Positive kernels for the spin-1 chain with XX couplings 4/(r + 1)² and a transverse field

Each site n ∈ ℤ has a spin Sₙ of length 1 (ħ = 1), and

H = Σₙ Σᵣ J(r) (SˣₙSˣₙ₊ᵣ + SʸₙSʸₙ₊ᵣ) + Σₙ [−0.5 Sᶻₙ],

with J(r) = 4/(r + 1)² for every r ≥ 1. Bound the ground-state energy per site, e, with no cut-off on the range.

Bounds are rounded outwards (lower ones down, upper ones up), and each term of a lower bound is rounded down. Gaps and percentages come from the printed numbers.

For a block of ℓ adjacent spins with total spin T, let Q(ℓ) = (Tˣ)² + (Tʸ)² ≥ 0. Summed over positions, it holds each pair at distance r < ℓ with weight 2(ℓ − r), and each [(Sˣₙ)² + (Sʸₙ)²] with weight ℓ. Since J = 1, 4/9, 1/4, 4/25, 1/9, 4/49, … is convex, the numbers a(ℓ) = [J(ℓ − 1) − 2J(ℓ) + J(ℓ + 1)]/2 are positive: a(4) = 37/1800, a(5) ≈ 0.00971, a(6) ≈ 0.00517, a(7) ≈ 0.00301, …. Per site, the sum of a(ℓ)Q(ℓ) over ℓ ≥ 4 is ½G(0) [(Sˣₙ)² + (Sʸₙ)²] + Σᵣ G(r) [SˣₙSˣₙ₊ᵣ + SʸₙSʸₙ₊ᵣ], where G equals J for r ≥ 3 and continues inwards along a straight line, G(2) = 17/50, G(1) = 43/100 and G(0) = 13/25. G is called a positive kernel because this operator is nonnegative.

Taking that operator out of H leaves J − G = 57/100 at r = 1 and 47/450 at r = 2, the short-range terms, and the self-energy −(13/50) [(Sˣₙ)² + (Sʸₙ)²]. This is the sum of the translates of

K = (57/200) (Sˣ₁Sˣ₂ + Sʸ₁Sʸ₂ + Sˣ₂Sˣ₃ + Sʸ₂Sʸ₃) + (47/450) (Sˣ₁Sˣ₃ + Sʸ₁Sʸ₃) − (1/6) (Sᶻ₁ + Sᶻ₂ + Sᶻ₃) − (13/150) [(Sˣ₁)² + (Sʸ₁)² + (Sˣ₂)² + (Sʸ₂)² + (Sˣ₃)² + (Sʸ₃)²],

and so at least K's lowest level per site. The lowest sectors of K begin at −0.769 for total Sᶻ = −1 (6 states), −1.002 for 0 (7), −1.1028 for 1 (6) and −1.034 for 2 (3). So e ≥ −1.1028.

A matrix-product state of bond dimension 24, with blocks of over 49 spins bounded piecewise by Cauchy–Schwarz, gives e ≤ −0.908. It has ⟨Q(4)⟩ = 1.65, ⟨Q(5)⟩ = 2.53, ⟨Q(6)⟩ = 2.29, ⟨Q(7)⟩ = 3.10 and ⟨Q(12)⟩ = 4.14. Its Σ a(ℓ)⟨Q(ℓ)⟩ over 4 ≤ ℓ ≤ 49 is 0.107, which is 55% of the gap from −0.908 down to −1.1028.

Using only blocks with ℓ ≥ 6 gives G(0), …, G(4) ≈ 0.258503, 0.2290, 0.1995, 0.1701, 0.1406, so J − G ≈ 0.7710, 0.2449, 0.0799, 0.0194. Sharing each remaining term unevenly among its copies on five spins gives

K = 0.17 (Sˣ₁Sˣ₂ + Sʸ₁Sʸ₂) + 0.2155 (Sˣ₂Sˣ₃ + Sʸ₂Sʸ₃) + 0.2155 (Sˣ₃Sˣ₄ + Sʸ₃Sʸ₄) + 0.17 (Sˣ₄Sˣ₅ + Sʸ₄Sʸ₅) + 0.11 (Sˣ₁Sˣ₃ + Sʸ₁Sʸ₃) + 0.0249 (Sˣ₂Sˣ₄ + Sʸ₂Sʸ₄) + 0.11 (Sˣ₃Sˣ₅ + Sʸ₃Sʸ₅) + 0.03995 (Sˣ₁Sˣ₄ + Sʸ₁Sʸ₄) + 0.03995 (Sˣ₂Sˣ₅ + Sʸ₂Sʸ₅) + 0.0194 (Sˣ₁Sˣ₅ + Sʸ₁Sʸ₅) − 0.02 Sᶻ₁ − 0.2 Sᶻ₂ − 0.06 Sᶻ₃ − 0.2 Sᶻ₄ − 0.02 Sᶻ₅ + 0.02 [(Sˣ₁)² + (Sʸ₁)²] − 0.11 [(Sˣ₂)² + (Sʸ₂)²] + 0.0507 [(Sˣ₃)² + (Sʸ₃)²] − 0.11 [(Sˣ₄)² + (Sʸ₄)²] + 0.02 [(Sˣ₅)² + (Sʸ₅)²].

The lowest sectors of K begin at −0.947 for total Sᶻ = −1, −0.965 for 0, −0.97775 for 1 and −0.97774 for 2. So e ≥ −0.9778 − 0.0003 (rounding of the couplings) = −0.9781.

Below, couplings that fit in a cluster are bounded by minimizing over density matrices with equal left and right marginals. The longer ones are each set to their least value, about −1.414 J(r), or absorbed in a kernel that equals J at those distances. It is the straight line, or an optimized one that may hold any squares of weighted sums of 25 adjacent spins. A gap is the distance to −0.908 as a fraction of |e| ≈ 0.908.

spins | ΣJ beyond the cluster | bond by bond | gap | straight line | gap | optimized | gap | its time
3 | 1.1 | −2.569 | 183% | −1.062 | 17% | −1.018 | 12% | 0.07 s
4 | 0.89 | −2.315 | 155% | −1.017 | 12% | −0.992 | 9.3% | 0.1 s
5 | 0.73 | −1.965 | 116% | −0.976 | 7.5% | −0.957 | 5.4% | 0.6 s

Altogether −0.957 ≤ e ≤ −0.908. The lower bound comes from the table's optimized entry for five spins, by a separate certificate that is not printed. On five spins the optimized kernel leaves a gap of 0.049, 22 times smaller than the 1.057 from bounding far bonds one by one. The kernels there, and the uncertified means of SˣₙSˣₙ₊ᵣ + SʸₙSʸₙ₊ᵣ, are:

r | J | straight-line G | optimized G | mean with the optimized G | in the trial state
0 | – | 0.26 | 0.18 | – | –
1 | 1.0 | 0.23 | 0.15 | −1.030 | −1.019
2 | 0.44 | 0.20 | 0.13 | 0.832 | 0.772
3 | 0.25 | 0.17 | 0.12 | −0.804 | −0.671
4 | 0.16 | 0.14 | 0.12 | 0.870 | 0.608